Grand potential of free fermions on the star (3.12.12) lattice with two types of bond at T = 1/2

The infinite star (3.12.12) lattice has sites A to F in each cell (r₁,r₂). With a bare letter meaning cell 0, the bonds of type 1 are the translates of A–B, A–C, A–F(0,−1), B–C, B–E(−1,0) and C–D; those of type 2 are the translates of D–E, D–F and E–F. Spinless fermions hop with the one-particle matrix h, whose elements are −2 on type 1 and −1 on type 2, at zero chemical potential. With Boltzmann's constant 1, bound W = −T ln 2 − Ω, where Ω is the grand potential per site.

Bounds are rounded outwards (lower ones down, upper ones up), and the gaps between them come from the printed numbers. The factor by which the site weights grow is rounded up to a multiple of 1/2.

Over h's eigenvalues ε, Ω = ⟨ε⟩/2 − T⟨ln 2cosh(ε/2T)⟩. So W is the mean of g(x) = (1/2) ln cosh(√x) over the spectrum of x = h². As a sum of T ln(1 + x/ν²) over Matsubara frequencies ν, g has derivatives of alternating sign. The absolute entries of h map the site weights (3, 3, 3, 2, 2, 2) to (16, 16, 16, 10, 10, 10), at most 11/2 times as much, so x ≤ 121/4.

Summing the squares in a row of hᵏ gives the diagonal of h²ᵏ.
At A, B and C, h²: 3×2² = 12; h⁴: 12² + 4×4² + 2×2² = 216; h⁶: 2×40² + 28² + 16² + 2×8² + 6×4² + 2×2² = 4472; h⁸: 216² + 2×128² + 2×88² + 2×38² + 36² + 4×12² + 8×8² + 2×4² = 100216.
At D, E and F, h²: 2² + 2×1² = 6; h⁴: 6² + 2×4² + 2×2² + 2×1² = 78; h⁶: 28² + 2×11² + 4×8² + 4×4² + 3×2² = 1358; h⁸: 2×88² + 78² + 2×38² + 36² + 2×17² + 2×16² + 4×12² + 8×8² = 27934.

For k = 0, 1, …, the moments mₖ = ⟨xᵏ⟩ begin 1, 9, 147, 2915, 64075, 1489459, 35690075, 869991747. The means of (121/4 − x)xᵏ begin 85/4, 501/4, 6127/4, 96415/4, 1795239/4, 37464239/4.

A Gauss, Radau or Lobatto rule replaces the spectrum by a few weighted nodes with the same moments up to order K, fixing none, one or both ends of x's range as nodes. The others are the roots of a polynomial that is orthogonal under the weight which vanishes at those ends. The rule integrates a Hermite interpolant of g, whose remainder has one sign, so rules with a node at 0 give lower bounds and the others upper bounds.
K = 1: Lobatto gives (85/121) g(0) + (36/121) g(121/4), so W ≥ 0.715.
   Gauss gives g(9), so W ≤ 1.155.
K = 2: Radau gives (22/49) g(0) + (27/49) g(49/3), so W ≥ 0.922.
   Radau gives 0.8725 g(501/85) + 0.12752 g(121/4) ≈ 0.7601 + 0.3065, so W ≤ 1.067.
K = 3: Lobatto gives 0.3639 g(0) + 0.5683 g(6127/501) + 0.06775 g(121/4) ≈ 0 + 0.7970 + 0.1628, so W ≥ 0.959.
   Gauss, from the roots of 33x² − 796x + 2313, gives 0.6763 g(3.379) + 0.3237 g(20.74) ≈ 0.396 + 0.625, so W ≤ 1.021.
K = 4: Radau, from the roots of 2313x² − 74085x + 460900, gives 0.2911 g(0) + 0.51006 g(8.451) + 0.19888 g(23.58) ≈ 0 + 0.565 + 0.414, so W ≥ 0.979.
   Radau, from the roots of 134897x² − 2562824x + 5381893, gives 0.57545 g(2.404) + 0.38271 g(16.59) + 0.041842 g(121/4) ≈ 0.259 + 0.647 + 0.101, so W ≤ 1.007.
K = 5: Lobatto, from the roots of x² − 28.678x + 158.27, gives 0.2722 g(0) + 0.4813 g(7.459) + 0.2266 g(21.22) + 0.01988 g(121/4) ≈ 0 + 0.491 + 0.443 + 0.048, so W ≥ 0.982.
   Gauss, from the roots of 67073x³ − 2445421x² + 20531332x − 20822896, gives 0.4190 g(1.173) + 0.4182 g(10.82) + 0.1628 g(24.47) ≈ 0.1044 + 0.5432 + 0.3462, so W ≤ 0.994.

Gaps are relative to the last row's midpoint, W ≈ 0.990, and some odd K are skipped.
K | W ≥ | W ≤ | gap/W
6 | 0.9873 | 0.9923 | 0.51%
7 | 0.9885 | 0.9910 | 0.25%
8 | 0.9891 | 0.9905 | 0.14%
10 | 0.98976 | 0.99004 | 0.028%
12 | 0.989833 | 0.989901 | 0.0069%
14 | 0.989870 | 0.989887 | 0.0017%
16 | 0.9898776 | 0.9898808 | 0.00032%
18 | 0.98987912 | 0.98988000 | 8.9×10⁻⁵%
These rules and 20 exact moments took 0.3 s. The high-temperature series begins 9/4 − 49/8 + 583/18 − 217855/1008 ≈ −187.6, with growing terms. At K = 8, knowing only x ≤ 121/2 gives W ≤ 0.9908, and having no ceiling W ≤ 0.9910, which multiply the gap by 1.2 and 1.4.

Now reverse the hopping's sign on the A–C bonds.
At A, B and C, h²: 3×2² = 12; h⁴: 12² + 4×4² + 2×2² = 216; h⁶: 2×40² + 28² + 16² + 2×8² + 6×4² + 2×2² = 4472; h⁸: 216² + 2×128² + 2×88² + 2×38² + 28² + 8×8² + 6×4² = 99192.
At D, E and F, h²: 2² + 2×1² = 6; h⁴: 6² + 2×4² + 2×2² + 2×1² = 78; h⁶: 28² + 2×11² + 4×8² + 4×4² + 3×2² = 1358; h⁸: 2×88² + 78² + 2×38² + 28² + 2×17² + 2×16² + 8×8² + 4×4² = 26910.
The moments become 1, 9, 147, 2915, 63051, 1426739, …, first differing at m₄. With the same K for both models, it takes K = 6 to prove that this lowers Ω, by W ≥ 0.9957 against the old bound, W ≤ 0.9923.